Four protons and four neutrons in the 0f7/2 shell with an attraction in J = 2 pairs alone: bounds on the lowest I = 0, T = 0 level

Four protons and four neutrons occupy one j = 7/2 orbit, a finite basis of 16 states. In MeV,
H = −n₂,
where n_J counts the pairs of angular momentum J = 0, …, 7 (isospin 1 for even J, 0 for odd). The lowest level thus has as many J = 2 pairs as its quantum numbers permit. Bound E, the lowest of the six levels with total spin I = 0 and isospin T = 0.

Bounds are rounded outwards (lower ones down, upper ones up). Gaps and percentages come from the printed numbers.

⟨H⟩ depends only on the mean n_J ≥ 0, so minimizing it under any conditions that every state obeys bounds E from below. There are 8·7/2 = 28 pairs, so E ≥ 28·(−1) = −28. Written as a sum over pairs, T² fixes Y = n₀ + n₂ + n₄ + n₆ at T(T + 1)/2 + 3·8·6/8 = 18. Likewise I² fixes X = 2 n₁ + 6 n₂ + 12 n₃ + 20 n₄ + 30 n₅ + 42 n₆ + 56 n₇ at I(I + 1) + 8·6·j(j + 1) = 756. These sum rules give −15.56, at n₂ = 140/9, n₆ = 22/9 and n₇ = 10.

The square of the rank-k multipole operator (k = 2, …, 7) can't be negative. Recoupled into pairs, it is G_k = 8 + 2 Σ R_k(J) n_J ≥ 0, with R_k(J) = −8(−1)^J{7/2 7/2 J; 7/2 7/2 k} (a 6j symbol). The isovector one (k ≥ 1) is G′_k = 24 + 2 (Σ_(J even) − 3 Σ_(J odd)) R_k(J) n_J ≥ 0. The SO(5) quasi-spin Casimir gives n₀ = [(8 − v)(14 − v)/4 + t(t + 1)]/8 at seniority v and reduced isospin t. State counting allows (v, t) = (0, 0), (4, 0), (6, 1) and (8, 0), with n₀ = 7/2, 5/4, 3/4 and 0, so n₀ ≤ 7/2.

Of these 14 inequalities the minimum violates four. Each step imposes the violated one that raises the bound most. Bounds come from the unrounded minima.
1. G′₁ = 24 − (126 n₀ − 354 n₁ + 102 n₂ − 234 n₃ + 46 n₄ − 18 n₅ − 42 n₆ + 294 n₇)/63 is −416/9 there. Imposing G′₁ ≥ 0 gives E ≥ −10.50, at n₁ = 91/27, n₂ = 21/2, n₆ = 15/2 and n₇ = 179/27. In its place, G₇ (which was −6.5) would give −12.24, G₄ (which was −2.6) would give −14.43 and G₆ (which was −2.4) would give −14.53.
2. G₃ = 8 − (462 n₀ + 286 n₁ + 22 n₂ − 186 n₃ − 202 n₄ + 6 n₅ + 238 n₆ − 98 n₇)/231 is −2.09 there. Imposing G₃ ≥ 0 gains nothing, but moves the minimum to n₁ = 98/41, n₂ = 21/2, n₃ ≈ 1.20, n₆ = 15/2 and n₇ ≈ 6.41.
3. G₄ = 8 + (1386 n₀ + 506 n₁ − 462 n₂ − 606 n₃ + 154 n₄ + 618 n₅ − 462 n₆ + 98 n₇)/693 is −2.40 there. Imposing G₄ ≥ 0 gains nothing, but moves the minimum to n₁ = 7/5, n₂ = 21/2, n₃ ≈ 0.573, n₅ = 203/65, n₆ = 15/2 and n₇ ≈ 4.90.
Now all 14 hold. The linear program's multipliers give a certificate, in which no term after the first is negative in this sector. Using Σ n_J = 28,
H = −21/2 + (7/6) n₀ + (11/18) n₄ + (7/64) G′₁ − (7/24) (Y − 18) + (1/48) (X − 756) ≥ −21/2.
Leaving out one group at a time, the linear program falls to −11.26 without the G′_k, and can spare seniority, the even-rank G_k or the odd-rank G_k.

Trial states in this sector bound E from above. The one of seniority 0, with n_J ≈ 3.50, 0.83, 2.69, 1.94, 4.83, 3.06, 6.98, 4.17, gives E ≤ −2.68. One of greatest G₂, with n_J ≈ 2.67, 1.38, 4.22, 1.78, 4.48, 1.69, 6.62, 5.14, gives E ≤ −4.22. The best I = 0, T = 0 vector in 390 determinants (0.1 s), with n_J ≈ 1.37, 1.19, 5.26, 1.93, 4.49, 2.49, 6.87, 4.39, gives E ≤ −5.26. The best vector's excess of 5.24 MeV over −10.50 comes from the certificate's terms (multiplier times value in the unrounded state), led by (11/18)·4.49 for n₄ (52%), (7/6)·1.37 for n₀ (31%) and (7/64)·8.10 for G′₁ (17%).

For O of the form a†a†a† (T1) or a†a†a (T2), the three-body terms of O†O + OO† ≥ 0 cancel, which leaves 37 matrix conditions on the n_J, of size ≤ 8. Step 3 violates 25, above all T2 at rank 1/2 and isospin 1/2. That one implies −91 n₀ − 104 n₁ − n₂ + 162 n₃ + 112 n₄ − 26 n₅ − 69 n₆ + 42 n₇ ≥ 0, where step 3 has −456, and this cut alone gives −9.61. With all 37, a minimum (uncertified) has n_J ≈ 0.06, 0.70, 7.78, 1.78, 3.03, 3.62, 7.13, 3.89.
conditions | E ≥ | gap | time
sum rules | −15.56 | 502% | <1 ms
linear program | −10.50 | 256% | 2 ms
+ T1 | −8.03 | 135% | 30 ms
+ T2 | −7.79 | 123% | 70 ms
Gaps to the upper bound are shares of the 2.05 MeV of binding below −3.21, the mean energy of all T = 0 states. So −7.79 ≤ E ≤ −5.26 MeV, with the lower bound from the T2 row, whose own certificate isn't printed.

Nearby spins have these numbers of levels, two lower bounds and upper bound.
I | levels | linear program | + T1, T2 | E ≤
0 | 6 | −10.50 | −7.79 | −5.26
1 | 3 | −10.46 | −7.78 | −5.21
2 | 13 | −10.38 | −7.75 | −6.65
3 | 9 | −10.25 | −7.72 | −5.62
4 | 18 | −10.09 | −7.62 | −5.86
5 | 12 | −9.88 | −7.45 | −5.54
6 | 17 | −9.63 | −7.22 | −6.62
7 | 11 | −9.34 | −6.90 | −4.63
The lowest T = 0 level lies at or below −6.65. Run on all 16 possible spins, listed or not, the linear program leaves I ≤ 12 for it, the least bound among the rest being −6.12 at I = 13. Adding T1 and T2 leaves I ≤ 7, the least bound among the rest being −6.52 at I = 8.